Is there a bond in the 12oσ state of LiH³⁺?

An electron in ℝ³ has H = −½Δ − 3/r_A − 1/r_B in atomic units, with A and B fixed R apart. In ξ = (r_A+r_B)/R and η = (r_B−r_A)/R, the level that becomes 12o in the united atom, 12oσ, has axial angular momentum m = 0, no node in ξ and 11 nodes in η. With its energy E(R), does W = E + 3/R have a well, or dip under its limit at infinite R?

Bounds are rounded outwards (lower ones down, upper ones up), with the well's depth rounded down and distances after "good to" up. The percentage comes from the printed numbers.

The levels 1sσ, 2pσ, … differ only in η nodes and never cross. At large R the first 11 go to A's n = 1 to 8 and B's n = 1 to 3, so 12oσ ends at −1/18 on A (in a tie B's state is lower, as it feels the larger neighbour), with n = 9 and parabolic numbers n₁ = 0, n₂ = 8. There W ≈ −1/18 + 2/R − 36/R² − 1368/R³ (uncertified), which repels at long range through the charges 1 and 2 of the fragments.

With E = −2p²/R², 2r_Ar_B(H−E) is the sum of X = −∂(ξ²−1)∂ + p²(ξ²−1) − 4Rξ on ξ > 1 and Y = −∂(1−η²)∂ + p²(1−η²) − 2Rη on |η| < 1. X's lowest eigenvalue α and Y's twelfth β grow with p and cancel at the level, so 12oσ lies above a trial energy exactly when α + β > 0 there. On Laguerre and Legendre series, X and Y are diagonal plus a sum of squares. Dropping the squares beyond a cut gives exact floors under α and β, and zeroing the coefficients beyond it gives ceilings.
An uncertified scan of the curve suggests three distances, and their energies the trial value W = −0.043, where p² = 1.5R + 0.0215R²:
R = 60, p² ≈ 167.40: α ≥ −225 and β ≥ 232, so α + β ≥ 7.
R = 80, p² ≈ 257.60: α ≤ −298 and β ≤ 296, so α + β ≤ −2.
R = 100, p² ≈ 365.00: α ≥ −373 and β ≥ 376, so α + β ≥ 3.
So W is under −0.043 at 80 but above it at 60 and 100, and has a minimum between. Shorter cuts at N Laguerre and L Legendre terms show how many that takes:
N | L | W(60) ≥ | W(80) ≤ | W(100) ≥ | well? | time
2 | 17 | −0.0685 | −0.0386 | −0.1438 | undecided | 10 ms
2 | 19 | −0.0493 | −0.0419 | −0.1205 | undecided | 10 ms
3 | 21 | −0.0375 | −0.0435 | −0.0744 | undecided | 20 ms
3 | 24 | −0.0370 | −0.0443 | −0.0439 | yes | 20 ms
3 | 27 | −0.0370 | −0.0443 | −0.0424 | yes | 20 ms
4 | 30 | −0.0367 | −0.0443 | −0.0421 | yes | 20 ms

Closer triples narrow it. W(78) is at least 4.3×10⁻⁵ under W(76) and 8.0×10⁻⁵ under W(80). W(77.6) is at least 9.2×10⁻⁷ under W(77.4) and 3.7×10⁻⁷ under W(77.8). W(77.64) is at least 7.7×10⁻⁹ under W(77.62) and 5.1×10⁻⁹ under W(77.66). So a minimum lies within 0.02 of 77.64, where W ≤ −0.04445.

Here are more enclosures along 12oσ. The kinetic energy T, and W's slope, which the virial theorem gives as −(W+T)/R from unrounded values, are uncertified.
R | E | W + 1/18 | T | slope
47 | [−0.0772, −0.0771] | [0.0421, 0.0423] | 0.138 | −0.0027
62 | [−0.0870, −0.0869] | [0.0169, 0.0171] | 0.0926 | −0.00087
78 | [−0.0830, −0.0829] | [0.0110, 0.0112] | 0.0436 | 1.1×10⁻⁵
103 | [−0.0712, −0.0711] | [0.0134, 0.0136] | 0.0424 | −3.6×10⁻⁶
120 | [−0.0678, −0.0677] | [0.0127, 0.0129] | 0.0493 | −5.4×10⁻⁵
190 | [−0.0621, −0.0620] | [0.0092, 0.0094] | 0.0539 | −4.0×10⁻⁵

To cover the gaps between these points, note that the product RE falls as R grows, with slope −T. So a floor under E at R keeps W ≥ −0.0465 inwards as far as (RE + 3)/(−0.0465):
E(103) ≥ −0.0712 gives RW ≥ −4.3336, good to 93.2.
E(93.2) ≥ −0.0748 gives RW ≥ −3.97136, good to 85.5.
E(85.5) ≥ −0.0789 gives RW ≥ −3.74595, good to 80.6.
E(80.6) ≥ −0.0816 gives RW ≥ −3.57696, good to 77.
E(77) ≥ −0.0835 gives RW ≥ −3.4295, good to 73.8.
E(73.8) ≥ −0.0849 gives RW ≥ −3.26562, good to 70.3.
E(70.3) ≥ −0.0861 gives RW ≥ −3.05283, good to 65.7.
E(65.7) ≥ −0.087 gives RW ≥ −2.7159, good to 58.5.
E(58.5) ≥ −0.0864 gives RW ≥ −2.0544, good to 45.
E(45) ≥ −0.0745 gives RW ≥ −0.3525, good to 8.
E(8) ≥ −0.0559 gives RW ≥ 2.5528, good to 0.
That is 11 steps. W ≥ −0.0449 takes 23 steps (0.4 s). W ≥ −0.04452 takes 60 steps (1.3 s).

So the least W for R ≤ 103 is in [−0.04452, −0.04445], a gap of 2.9% of the depth 0.00238 that comes next. Leaving the well outwards costs at least 0.00238 hartree, as W(103) ≥ −0.04207. Its bottom is at least 0.011 above −1/18, so this well is only metastable.